Weighted clusters for the spin-1/2 XXZ model on the triangle-decorated triakis triangular lattice, J = (1, 1, 1, 1, 1), Δ = −0.25

Spins 1/2 sit on the infinite triakis triangular lattice with an extra site joined to both ends of every bond. Its 2D cell has twelve sites (A, B1, B2, C1 to C3, D1 to D6), and A(1,0) is A shifted by (1,0) cells. Each cell's 27 bonds form five symmetry classes:
class 1, J₁ = 1: A–A(1,0), A–A(0,1), A–A(1,−1) (original bonds, making a connected net)
class 2, J₂ = 1: A–C1, A–C1(1,0), A–C2, A–C2(0,−1), A–C3, A–C3(1,−1) (making a connected net)
class 3, J₃ = 1: A–B1, A–B1(−1,0), A–B1(0,−1), A–B2, A–B2(1,0), A–B2(0,1) (original bonds, making a connected net)
class 4, J₄ = 1: A–D1, A–D2, A–D3(−1,0), A–D4, A–D5(1,0), A–D6 (making six-arm stars)
class 5, J₅ = 1: B1–D2, B1–D3, B1–D4(0,1), B2–D1, B2–D5, B2–D6(0,−1) (making three-arm stars)
H = Σ J (SˣᵢSˣⱼ + SʸᵢSʸⱼ + Δ SᶻᵢSᶻⱼ) counts each bond once, with Δ = −0.25 and ħ = 1. Bound the ground-state energy per site, e.

Bounds are rounded outwards (lower ones down, upper ones up). Gaps and percentages come from the printed numbers.

Let t₁, t₂, t₃, t₄, t₅ be the means of ⟨SˣSˣ + SʸSʸ⟩ over each class and z₁, z₂, z₃, z₄, z₅ those of ⟨SᶻSᶻ⟩ over each class. Then e = 0.25 t₁ + 0.5 t₂ + 0.5 t₃ + 0.5 t₄ + 0.5 t₅ − 0.0625 z₁ − 0.125 z₂ − 0.125 z₃ − 0.125 z₄ − 0.125 z₅. One bond splits by its total Sᶻ, with levels −0.4375, 0.5625, −0.0625. Term by term, e ≥ −(9/4) × 0.4375 > −0.9844.

Any state bounds e from above. These repeat a unit along the given cell vectors, perhaps with commuting or disjoint gates on top, so that interval arithmetic can evaluate them on the infinite lattice.
optimized unit | repeated by | e ≤
24 unentangled spins | (1,0) (1,−2) | −0.2708
24 spins with 54 commuting gates exp(−iθSᶻSᶻ), one a bond, in local axes | (1,0) (1,−2) | −0.2754
one 16-site, one 4-site and four 1-site clusters | (1,0) (1,−2) | −0.2736
one 16-site, one 4-site and four 1-site clusters joined by three 4-site gates | (1,0) (1,−2) | −0.2762

For Anderson's cluster bound, spread one cell's total couplings, 3 for t₁, 6 for t₂, 6 for t₃, 6 for t₄, 6 for t₅, −0.75 for z₁, −1.5 for z₂, −1.5 for z₃, −1.5 for z₄ and −1.5 for z₅, over the matching terms in a cluster, to make an operator W. Averaged over its symmetry copies, ⟨W⟩ = 12e in the ground state, so e ≥ λ/12 for its lowest eigenvalue λ. The weights can be tuned, and other terms added with weights that cancel over equivalent places, since neither changes that average. These are five of 38 clusters tried with tuned weights, each the best trade-off of bound and simplicity in its size range, except IV, picked as a weaker contrast:
I, B1 with its six neighbours and one further site: B1, D2, A, A(1,0), A(0,1), D3, D4(0,1), C3(1,0)
II, B1 with its six neighbours and three further sites: B1, A, A(1,0), A(0,1), D2, D3, D4(0,1), C2, C1(1,0), C3(1,0)
III, a class-5 bond with its five neighbours and five further sites: B1, D2, A, A(1,0), A(0,1), C3(1,0), D3, D4(0,1), C2, C1(1,0), B2(1,0), B2(0,1)
IV, a class-1 bond with ten of its 41 neighbours: A, A(1,0), B1, B2(1,0), A(0,1), A(1,−1), C1, C1(2,0), D2, D3, D1(1,0), D5(1,0)
V, a class-1 bond with twelve of its 41 neighbours: A, A(1,0), B1, B2(1,0), A(0,1), A(1,−1), D2, D3, D1(1,0), D5(1,0), C2, C3(1,0), C2(1,−1), C3(1,−1)

The table has certified lower bounds on e, with the number of free weights in brackets. The gap is from a row's best bound to the best trial state's energy, relative to that energy's magnitude, 0.2762.
cluster | sites | bonds by class | equal weights | tuned weights | added pair terms | added four-site terms | gap | seconds
I | 8 | 3+2+3+3+3 | −0.3799 | −0.3223 (8) | −0.3207 (14) | −0.3180 (130) | 15% | 2
II | 10 | 3+6+3+3+3 | −0.3115 | none free | none free | none free | 13% | 0.3
III | 12 | 3+6+7+3+3 | −0.4080 | −0.3107 (16) | −0.3105 (40) | not run | 12% | 10
IV | 12 | 5+2+6+4+4 | −0.4741 | −0.4184 (4) | −0.4173 (6) | not run | 51% | 2
V | 14 | 5+8+6+4+4 | −0.3567 | −0.3112 (6) | −0.3112 (8) | not run | 13% | 7
On III, tuned weights close 74% of the gap from −0.4080 and added pair terms 0.15%. The 10 sites of II beat the 12 of IV by 0.1058.

Number the sites of II from 1 to 10. Equal weights put 1 for t₁ on 2–3, 2–4, 3–4; 1 for t₂ on 2–8, 2–9, 3–9, 3–10, 4–8, 4–10; 2 for t₃ on 1–2, 1–3, 1–4; 2 for t₄ on 2–5, 3–6, 4–7; 2 for t₅ on 1–5, 1–6, 1–7; −0.25 for z₁ on 2–3, 2–4, 3–4; −0.25 for z₂ on 2–8, 2–9, 3–9, 3–10, 4–8, 4–10; −0.5 for z₃ on 1–2, 1–3, 1–4; −0.5 for z₄ on 2–5, 3–6, 4–7; −0.5 for z₅ on 1–5, 1–6, 1–7. For total Sᶻ = 0, 1, 2, 3, 4, W's lowest levels are −3.7380, −3.7123, −3.4974, −3.0893, −2.5554, and no other sector goes below the least of them. Interval Cholesky factorization proves W ≥ −3.7380, so e ≥ −0.3115.

The best lower bound is the table's entry for III with added pair terms, whose certificate isn't printed. So −0.3105 ≤ e ≤ −0.2762, which is 0.0054 to 0.0397 below the unentangled state's −0.2708.
uncertified mean | optimum of cluster III | best trial state | difference × coefficient in e
t₁ | 0.0544 | −0.0106 | −0.0163
t₂ | −0.2439 | −0.1690 | 0.0375
t₃ | 0.0582 | −0.1044 | −0.0813
t₄ | −0.2871 | −0.1105 | 0.0883
t₅ | −0.2442 | −0.1780 | 0.0331
z₁ | 0.0323 | 0.0027 | 0.0019
z₂ | −0.0874 | −0.0099 | −0.0097
z₃ | 0.0284 | −0.0037 | 0.0040
z₄ | −0.1256 | −0.0049 | −0.0151
z₅ | −0.1072 | −0.0415 | −0.0082
The last column adds up to 0.0342, which differs from cluster III's gap of 0.0343 owing to rounding.

Retuning cluster III, without added terms, at other values of Δ gives these bounds, beside some of its uncertified means:
Δ | e ≥ | z₁ | z₂ | z₃ | z₄ | z₅
−0.85 | −0.4782 | 0.25 | 0.25 | 0.25 | 0.25 | 0.25
−0.65 | −0.3657 | 0.25 | 0.25 | 0.25 | 0.25 | 0.25
−0.45 | −0.2843 | 0.02 | −0.07 | 0.01 | −0.10 | −0.08
−0.05 | −0.3391 | 0.02 | −0.09 | 0.03 | −0.13 | −0.11
0.15 | −0.3689 | 0.02 | −0.09 | 0.02 | −0.13 | −0.11
0.55 | −0.4313 | 0.01 | −0.09 | 0.02 | −0.14 | −0.11
Used as a trial state at another Δ, the original ground state has energy e + (0.25 z₁ + 0.5 z₂ + 0.5 z₃ + 0.5 z₄ + 0.5 z₅)(Δ + 0.25), which can't be below that row's bound. Since e ≤ −0.2762, Δ = 0.55 gives 0.25 z₁ + 0.5 z₂ + 0.5 z₃ + 0.5 z₄ + 0.5 z₅ ≥ (−0.4313 + 0.2762)/0.8 ≥ −0.194 and Δ = −0.45 gives 0.25 z₁ + 0.5 z₂ + 0.5 z₃ + 0.5 z₄ + 0.5 z₅ ≤ (−0.2843 + 0.2762)/(−0.2) ≤ 0.041.